Combining N-representability conditions on a budget: 12 electrons in 8 orbitals of Cr(SH)O₂⁺ with its Cr–S bond stretched to 5.60 Å

Cr(SH)O₂⁺, trigonal planar at the metal, with its Cr–S bond stretched from 2.23 to 5.60 Å. Bond lengths in Å: Cr–O4, Cr–O5 1.59. We keep 12 electrons in 8 localized RHF/def2-SVP orbitals, and freeze the other 44. Filled in the mean field: 1 = σ(Cr–O5), 2 = dx²−y²(Cr), 3 = p(O4), 4 = p(O5), 5 = π(Cr–O4), 6 = π(Cr–O5). Empty: 7 = σ*(O4–Cr–O5), 8 = σ*′(O4–Cr–O5).

H = Σ h_pq E_pq + ½ Σ (pq|rs)(E_pq E_rs − δ_qr E_ps), where E_pq = a_p†a_q + b_p†b_q, and a and b annihilate up and down electrons. Our bounds are for this finite model, defined by these rounded integrals, with h_pq = h_qp, (pq|rs) = (qp|rs) = (rs|pq) and all others zero. Repulsion integrals under 10 were replaced by their mean field. All energies are in millihartree.
h11 = −5901, h22 = −5267, h33 = −4433, h44 = −5092, h55 = −4501, h66 = −5109, h77 = −5081, h88 = −5085, h12 = −123, h13 = −84, h14 = −18, h18 = 18, h23 = 25, h24 = 46, h25 = −1, h26 = −1, h34 = −75, h36 = −1, h38 = −75, h45 = −1, h48 = −47, h56 = 101, h57 = 301, h67 = −28
(11|11) = 760, (11|22) = 453, (11|33) = 257, (11|44) = 611, (11|55) = 269, (11|66) = 598, (11|77) = 463, (11|88) = 488, (22|22) = 802, (22|33) = 342, (22|44) = 342, (22|55) = 378, (22|66) = 378, (22|77) = 608, (22|88) = 591, (33|33) = 652, (33|44) = 222, (33|55) = 567, (33|66) = 228, (33|77) = 383, (33|88) = 395, (44|44) = 652, (44|55) = 228, (44|66) = 567, (44|77) = 383, (44|88) = 395, (55|55) = 597, (55|66) = 240, (55|77) = 416, (55|88) = 403, (66|66) = 597, (66|77) = 416, (66|88) = 403, (77|77) = 576, (77|88) = 534, (88|88) = 567
(14|14) = 49, (16|16) = 51, (17|17) = 11, (18|18) = 98, (27|27) = 21, (28|28) = 20, (35|35) = 27, (38|38) = 27, (46|46) = 27, (48|48) = 27, (57|57) = 102, (58|58) = 10, (67|67) = 102, (68|68) = 10, (78|78) = 18
(11|12) = 24, (11|18) = −95, (11|24) = −10, (11|38) = 33, (11|48) = 38, (11|57) = −72, (11|67) = −64, (22|13) = 37, (22|18) = 119, (22|34) = 21, (22|38) = 42, (22|48) = −42, (22|56) = −38, (22|57) = −127, (22|67) = 127, (33|18) = 49, (33|38) = −60, (33|48) = −21, (33|57) = 104, (33|67) = 49, (44|12) = 14, (44|13) = −14, (44|18) = −107, (44|38) = 21, (44|48) = 60, (44|57) = −49, (44|67) = −104, (55|18) = 53, (55|38) = −42, (55|48) = −24, (55|57) = 98, (55|67) = 59, (66|12) = 11, (66|18) = −85, (66|38) = 24, (66|48) = 42, (66|57) = −59, (66|67) = −98, (77|13) = 22, (77|18) = 62, (77|34) = 12, (77|38) = 21, (77|48) = −21, (77|56) = −27, (77|57) = −75, (77|67) = 75, (88|13) = 22, (88|18) = 62, (88|34) = 11, (88|38) = 19, (88|48) = −19, (88|56) = −22, (88|57) = −60, (88|67) = 60
(12|28) = 10, (13|18) = 20, (13|57) = −13, (13|67) = 18, (14|48) = −18, (16|68) = −12, (16|78) = 10, (18|48) = −38, (18|56) = −13, (18|57) = −18, (18|67) = 82, (35|37) = 10, (38|57) = −37, (46|47) = −10, (48|67) = −37, (56|57) = 17, (56|67) = −17, (57|67) = −24

What is the best lower bound on the energy E of the lowest singlet that we can find, if the conditions that we add to P, Q and G may cost 5000 in all? The variational 2-RDM (two-electron reduced density matrix) lower bound, or bootstrap, is a semidefinite program. Its unknowns are the one- and two-body moments (expectation values), and it minimizes ⟨H⟩ under conditions that the true state meets. The moments that it finds, the minimizer, need not be those of any state. They can be taken real, and averaged over spin rotations. We start with the sum rules ⟨N⟩ = 12, ⟨E_pq N⟩ = 12⟨E_pq⟩ and ⟨S²⟩ = 0, and with ⟨O†O⟩ ≥ 0 for every O that removes two electrons (the P condition), adds two (Q) or moves one (G).

For orbital 1, say, α1 = a1†a1, β1 = b1†b1, α1′ = 1 − α1, n1 = E11, m1 = 2 − n1, and z1 projects on zero occupation. A configuration lists the number of electrons in each orbital. The upper bound comes from a trial state, here the lowest singlet eigenvector, at −34207.040. Its main configurations, with their weights rounded down, are 22222200 91.0%, 12222111 1.6%, 22222020 1.3%, 22220220 1.2%, 22222110 0.73%, 22121211 0.71%. Numbers are computed in floating point unless they are called proved. Proved bounds are rounded outwards. Unproved energies and gains can be off by 1 in their last digit, as we round them so that they add up. Working uses the printed numbers, an expectation value given without working uses the unrounded moments, and a 0 may be a small number rounded.

P, Q and G give −34209.624, which leaves a gap of 2.584. We show a few of the moments, rounded, in units of 10⁻⁴. We mostly pick ones that differ a lot from the trial state's, or that a test below depends on.
moment | meaning | trial state | minimizer
z5 | π(Cr–O4) empty | 138 | 152
m2m5 | holes in dx²−y²(Cr) times holes in π(Cr–O4) | 5 | 159
m2n8 | holes in dx²−y²(Cr) times electrons in σ*′(O4–Cr–O5) | 98 | 301
m6n7 | holes in π(Cr–O5) times electrons in σ*(O4–Cr–O5) | 996 | 1072
E52² | a pair from dx²−y²(Cr) to π(Cr–O4) | 117 | 160
E81² | a pair from σ(Cr–O5) to σ*′(O4–Cr–O5) | −1052 | −1144
E82² | a pair from dx²−y²(Cr) to σ*′(O4–Cr–O5) | −837 | −1310
Against the trial state, the minimizer changes the terms of H that move no electrons by +5.16. Among the others, it saves most on moving a pair from dx²−y²(Cr) to σ*′(O4–Cr–O5) (−0.95), then a pair from σ(Cr–O5) to σ*′(O4–Cr–O5) (−0.90), then an electron from π(Cr–O4) to σ*(O4–Cr–O5) (−0.88).
With K = n7 + n8 electrons excited, ⟨K(K − 1)⟩/⟨K⟩ would be 1 for double excitations alone. It is 1.04 in the trial state and 1.30 in the minimizer, whose excitations come in larger bunches.

Erdahl's T1 condition is ⟨O†O + OO†⟩ ≥ 0 for any sum O of products of three annihilators. The three-body terms cancel. T2 is like T1, but for products of a creator followed by two annihilators. The negative eigenvalues of the whole T1 matrix, over spin orbitals, add up to −208 in those units, with most weight on products of the orbitals 277 (19%), 677 (18%), 577 (10%) and 388 (6%). Those of T2 add up to −4028, led by 5†27 (6%), 7†58 (3%), 5†28 (3%) and 6†28 (3%).

To find the numbered tests, we scan thousands of simple inequalities at the minimizer, and pick a few that it breaks, favouring short ones with a large estimated gain.

(1) X = β5′ + α7 − α5′ − α6′ takes integer values, so X(X − 1) ≥ 0.
⟨½X(X − 1)⟩ = ⟨α5′ + α6′ − α5′β5′ + α5′α6′ − β5′α6′ − α5′α7 + β5′α7 − α6′α7⟩ = 223 + 350 − 152 + 0 − 16 − 223 + 165 − 350 = −3, which is impossible. The trial state gives 0.5.

(2) This tests the amplitude for moving a pair from dx²−y²(Cr) to π(Cr–O4) with the T2 operators u = a2†a5a7, v = b5†b2a7 and w = b5†b2a5, writing (u,v) for ⟨u†v + vu†⟩.
(u,u) = ⟨α2′α5α7 + α2α5′α7′⟩ = ⟨α5′ − α2′α5′ + α2′α7 − α5′α7⟩ = 223 − 39 + 78 − 223 = 39
(v,v) = ⟨β2β5′α7 + β2′β5α7′⟩ = ⟨β2′ − β2′β5′ − β2′α7 + β5′α7⟩ = 89 − 39 − 80 + 165 = 135
(w,w) = ⟨β2α5β5′ + β2′α5′β5⟩ = ⟨β5′ + β2′α5′ − β2′β5′ − α5′β5′⟩ = 223 + 40 − 39 − 152 = 72
(u,v) = ⟨a5†b5†b2a2⟩ = 80
(u,w) = ⟨−a7†b5†b2a2⟩ = 23
(v,w) = ⟨−a7†a5β2′ + a7†a5β5′⟩ = −(−9) + 66 = 75
For O = 3u − 2v + w, (O,O) = 9(39) + 4(135) + 72 − 12(80) + 6(23) − 4(75) = −159, which is impossible. The trial state gives 150.

(3) This tests the amplitude for moving a pair from dx²−y²(Cr) to π(Cr–O4) with the T2 operators u = b2†a5a7, v = b5†a2a7 and w = b5†a2a5.
(u,u) = ⟨β2′α5α7 + β2α5′α7′⟩ = ⟨α5′ − β2′α5′ + β2′α7 − α5′α7⟩ = 223 − 40 + 80 − 223 = 40
(v,v) = ⟨α2β5′α7 + α2′β5α7′⟩ = ⟨α2′ − α2′β5′ − α2′α7 + β5′α7⟩ = 89 − 40 − 78 + 165 = 136
(w,w) = ⟨α2α5β5′ + α2′α5′β5⟩ = ⟨β5′ + α2′α5′ − α2′β5′ − α5′β5′⟩ = 223 + 39 − 40 − 152 = 70
(u,v) = ⟨−a5†b5†b2a2⟩ = −80
(u,w) = ⟨a7†b5†b2a2⟩ = −23
(v,w) = ⟨−a7†a5α2′ + a7†a5β5′⟩ = −(−7) + 66 = 73
For O = 3u + 2v − w, (O,O) = 9(40) + 4(136) + 70 + 12(−80) − 6(−23) − 4(73) = −140, which is impossible. The trial state gives 151.

Braces limit O to some orbitals. Three sets in braces give the orbitals for each of O's three factors. Doublet or quartet limits O to that spin. We can ask that a few orbitals have a positive reduced density matrix, with only the electron numbers and spins that the other orbitals can complete. Its higher moments are new unknowns, shared with any other condition on those orbitals.
A condition's cost is its number of Lagrange multipliers: one for an equation or inequality, and r(r + 1)/2 for each spin block with r rows, which makes 6304 for P, Q and G. Its least eigenvalue is that of its matrix at the current minimizer, in the moments' units, with a row for each distinct product of operators. Its gain is the rise in the bound when we add it and solve again. A density matrix has a row for each allowed state. Higher moments are chosen to make the least eigenvalue as large as possible, even where kept conditions share them.
These are the candidates, each tried on its own. Some come from the tests. The others are of types drawn at random, with any orbitals picked from many choices for a large estimated gain, at this minimizer or at the one with another candidate added.
condition | cost | least eigenvalue | gain
(a) density matrix of {2,5,7} | 91 | −3.3 | 0.211
(b) density matrix of {5,6,7} | 91 | −0.63 | 0.048
(c) quartet T2 on {3,5,6,7,8} | 1275 | −5.6 | 0.058
(d) T1 on {5,6,7}{5,6,7}{1,2,3,4,6,7,8} | 1567 | −18 | 0.028
(e) T2 on {2,5,7}†{2,5,8}{5,6,7} | 1626 | −33 | 0.338
(f) T1 on {1,2,5,6,7,8} | 2695 | −22 | 0.064
(g) T1 on {2,4,5,6,7,8} | 2695 | −18 | 0.041
(h) T1 on {2,3,5,6,7,8} | 2695 | −17 | 0.040

Do the gains add? We try some pairs.
conditions | cost | sum of their gains | gain together
(a) and (b) | 182 | 0.259 | 0.257
(a) and (h) | 2786 | 0.251 | 0.212
(b) and (c) | 1366 | 0.106 | 0.058
(b) and (d) | 1658 | 0.076 | 0.070
(c) and (d) | 2842 | 0.086 | 0.082
(c) and (f) | 3970 | 0.122 | 0.101
(c) and (g) | 3970 | 0.099 | 0.082
(c) and (h) | 3970 | 0.098 | 0.081
(d) and (e) | 3193 | 0.366 | 0.338
(d) and (g) | 4262 | 0.069 | 0.048
(e) and (f) | 4321 | 0.402 | 0.347
(e) and (g) | 4321 | 0.379 | 0.338
Of these pairs, (e) and (f) overlap most, by 0.055. No pair gains much more than its parts.

These are all the combinations that fit the budget and leave no room for another candidate.
conditions | cost | sum of their gains | gain together
(a), (b), (c), (d) and (e) | 4650 | 0.683 | 0.376
(a), (b), (c) and (f) | 4152 | 0.381 | 0.278
(a), (b), (c) and (g) | 4152 | 0.358 | 0.274
(a), (b), (c) and (h) | 4152 | 0.357 | 0.274
(a), (b), (d) and (f) | 4444 | 0.351 | 0.262
(a), (b), (d) and (g) | 4444 | 0.328 | 0.257
(a), (b), (d) and (h) | 4444 | 0.327 | 0.257
(a), (b), (e) and (f) | 4503 | 0.661 | 0.366
(a), (b), (e) and (g) | 4503 | 0.638 | 0.359
(a), (b), (e) and (h) | 4503 | 0.637 | 0.358
We keep (a), (b), (c), (d) and (e). Adding up the separate gains would have made the same choice.

The gap is now 2.208. What is still wrong with the minimizer?
moment | meaning | trial state | minimizer
m2 | holes in dx²−y²(Cr) | 104 | 160
m2n8 | holes in dx²−y²(Cr) times electrons in σ*′(O4–Cr–O5) | 98 | 231
n7n8 | electrons in σ*(O4–Cr–O5) times electrons in σ*′(O4–Cr–O5) | 439 | 604
E76² | a pair from π(Cr–O5) to σ*(O4–Cr–O5) | −2182 | −2274
E81² | a pair from σ(Cr–O5) to σ*′(O4–Cr–O5) | −1052 | −1146
Against the trial state, the minimizer changes the terms of H that move no electrons by +4.98. Among the others, it saves most on moving a pair from π(Cr–O5) to σ*(O4–Cr–O5) (−0.94), then a pair from σ(Cr–O5) to σ*′(O4–Cr–O5) (−0.92), then a pair from dx²−y²(Cr) to σ*′(O4–Cr–O5) (−0.67).
⟨K(K − 1)⟩/⟨K⟩ is 1.20, against 1.04 in the trial state.

The negative eigenvalues of T1 add up to −139, led by 388 (16%), 677 (15%), 188 (10%) and 488 (9%). Those of T2 add up to −2547, led by 6†28 (3%), 7†28 (3%), 5†28 (3%) and 7†58 (2%).

T2′ extends T2 by letting each of its two squares add its own single annihilators, on any of the same orbitals, to O.
Leaving out each addition in turn would lose 0.006, 0.000, 0.018, 0.000 and 0.102. So T1 on {5,6,7}{5,6,7}{1,2,3,4,6,7,8}, for one, could now be dropped. For comparison, P, Q and G would leave 2.403 with all of T1 at a cost of 15792, or 0.172 with all of T2′ at a cost of 164856.

For the conditions that we kept, the Lagrange multipliers write H as a constant plus terms with nonnegative expectation values (a sum-of-squares certificate, too long to print). Rounding them and the trial state, checking in exact arithmetic and rounding the result outwards proves −34209.248 ≤ E ≤ −34207.039.
Evaluating the certificate in the trial state shows where the remaining gap is, rounded so as to add up: 0.091 in P, 0.673 in Q, 1.265 in G, 0.024 in the density matrix of {2,5,7}, 0.009 in the density matrix of {5,6,7}, 0.014 in quartet T2 on {3,5,6,7,8} and 0.132 in T2 on {2,5,7}†{2,5,8}{5,6,7}. The other condition has under 0.001.